Local energies for the spin-1/2 XXZ model on a ring of eight sites

The bonds ⟨ij⟩ are 1–2, 1–8, 2–3, 3–4, 4–5, 5–6, 6–7, 7–8. H = Σ J [SᵢˣSⱼˣ + SᵢʸSⱼʸ + Δ SᵢᶻSⱼᶻ], in the sector whose total Sᶻ is N below its maximum. Enclose the lowest eigenvalue E₀ for
  (a) N = 4; J = 4; Δ = −1/2
  (b) N = 4; J = 4; Δ = 1/2

Bounds are rounded outwards (lower ones down, upper ones up). Percentages come from the rounded numbers as printed.

(a) Turn sites 1, 3, 5 and 7 by π about z, which reverses the sign of the transverse terms (Marshall). No off-diagonal element is positive, so by Perron–Frobenius some ground state is nonnegative and has every symmetry. Up to the site permutations (1 2 3 4 5 6 7 8) and (1 3)(4 8)(5 7), and flipping all spins, the amplitudes (with their weights) are ψ₁ on ↓↓↓↓↑↑↑↑ (8), ψ₂ on ↓↓↓↑↓↑↑↑ (16), ψ₃ on ↓↓↓↑↑↓↑↑ (16), ψ₄ on ↓↓↑↓↑↓↑↑ (16), ψ₅ on ↓↓↑↓↑↑↓↑ (8), ψ₆ on ↓↓↑↑↓↓↑↑ (4), ψ₇ on ↓↑↓↑↓↑↓↑ (2). The weight w counts the configurations that share an amplitude. H is symmetric for the squared norm Σ wψ², and ⟨H⟩ = Σ wψ(Hψ)/Σ wψ². On the amplitudes, H acts as
  (Hψ)₁ = −2ψ₁ − 4ψ₂
  (Hψ)₂ = −2ψ₁ − 4ψ₃ − 2ψ₅
  (Hψ)₃ = −4ψ₂ − 4ψ₄
  (Hψ)₄ = −4ψ₃ + 2ψ₄ − 4ψ₅ − 2ψ₆ − 2ψ₇
  (Hψ)₅ = −4ψ₂ − 8ψ₄ + 2ψ₅
  (Hψ)₆ = −8ψ₄
  (Hψ)₇ = −16ψ₄ + 4ψ₇
The row sums are −6, −8, −8, −10, −10, −8, −12, so E₀ ≥ −12 (Gershgorin).

For any positive ψ, the lowest level is a weighted average of the entry-by-entry ratios Hψ/ψ, as the overlap of ψ with that nonnegative ground state shows. So the least ratio is a lower bound (Barta), while ⟨H⟩ is an upper bound. ψ = (2, 3, 3, 4, 4, 4, 5) gives Hψ = (−16, −24, −28, −38, −36, −32, −44), with ratios of about −8, −8, −9.33, −9.5, −9, −8, −8.8. The least gives E₀ ≥ −19/2 = −9.5, and ⟨H⟩ = (−256 − 1152 − 1344 − 2432 − 1152 − 512 − 440)/(32 + 144 + 144 + 256 + 128 + 64 + 50) = −3644/409 ≤ −8.9095.

ψ = (5, 9, 10, 14, 14, 13, 17) gives Hψ = (−46, −78, −92, −128, −120, −112, −156), with ratios of about −9.2, −8.67, −9.2, −9.14, −8.57, −8.62, −9.18. The least gives E₀ ≥ −46/5 = −9.2, and ⟨H⟩ = (−1840 − 11232 − 14720 − 28672 − 13440 − 5824 − 5304)/(200 + 1296 + 1600 + 3136 + 1568 + 676 + 578) ≤ −8.9498.

ψ = (17, 29, 34, 47, 45, 42, 58) gives Hψ = (−150, −260, −304, −422, −402, −376, −520), with ratios of about −8.82, −8.97, −8.94, −8.98, −8.93, −8.95, −8.97. The least gives E₀ ≥ −422/47 ≥ −8.9788, and ⟨H⟩ = (−20400 − 120640 − 165376 − 317344 − 144720 − 63168 − 60320)/(2312 + 13456 + 18496 + 35344 + 16200 + 7056 + 6728) ≤ −8.9562.

Hence −8.9788 ≤ E₀ ≤ −8.9562, a gap of 0.32% of the trial energy's depth below the best unsymmetrized configuration (at −2). Numerically (uncertified) E₀ ≈ −8.9563, so the lower bound has over 99% of the slack.

(b) Now
  (Hψ)₁ = 2ψ₁ − 4ψ₂
  (Hψ)₂ = −2ψ₁ − 4ψ₃ − 2ψ₅
  (Hψ)₃ = −4ψ₂ − 4ψ₄
  (Hψ)₄ = −4ψ₃ − 2ψ₄ − 4ψ₅ − 2ψ₆ − 2ψ₇
  (Hψ)₅ = −4ψ₂ − 8ψ₄ − 2ψ₅
  (Hψ)₆ = −8ψ₄
  (Hψ)₇ = −16ψ₄ − 4ψ₇
The row sums are −2, −8, −8, −14, −14, −8, −20, so E₀ ≥ −20.

ψ = (1, 2, 2, 3, 3, 2, 5) gives Hψ = (−6, −16, −20, −40, −38, −24, −68), with ratios of about −6, −8, −10, −13.33, −12.67, −12, −13.6. The least gives E₀ ≥ −68/5 = −13.6, and ⟨H⟩ = (−48 − 512 − 640 − 1920 − 912 − 192 − 680)/(8 + 64 + 64 + 144 + 72 + 16 + 50) = −2452/209 ≤ −11.7320.

ψ = (1, 3, 4, 9, 8, 6, 17) gives Hψ = (−10, −34, −48, −112, −100, −72, −212), with ratios of about −10, −11.33, −12, −12.44, −12.5, −12, −12.47. The least gives E₀ ≥ −25/2 = −12.5, and ⟨H⟩ = (−80 − 1632 − 3072 − 16128 − 6400 − 1728 − 7208)/(8 + 144 + 256 + 1296 + 512 + 144 + 578) ≤ −12.3376.

ψ = (4, 12, 17, 40, 36, 26, 76) gives Hψ = (−40, −148, −208, −496, −440, −320, −944), with ratios of about −10, −12.33, −12.24, −12.4, −12.22, −12.31, −12.42. The least gives E₀ ≥ −236/19 ≥ −12.4211, and ⟨H⟩ = (−1280 − 28416 − 56576 − 317440 − 126720 − 33280 − 143488)/(128 + 2304 + 4624 + 25600 + 10368 + 2704 + 11552) = −2210/179 ≤ −12.3463.

Hence −12.4211 ≤ E₀ ≤ −12.3463, a gap of 0.90% of the trial energy's depth below the best unsymmetrized configuration (at −4). Numerically E₀ ≈ −12.3480, so the lower bound has 98% of the slack.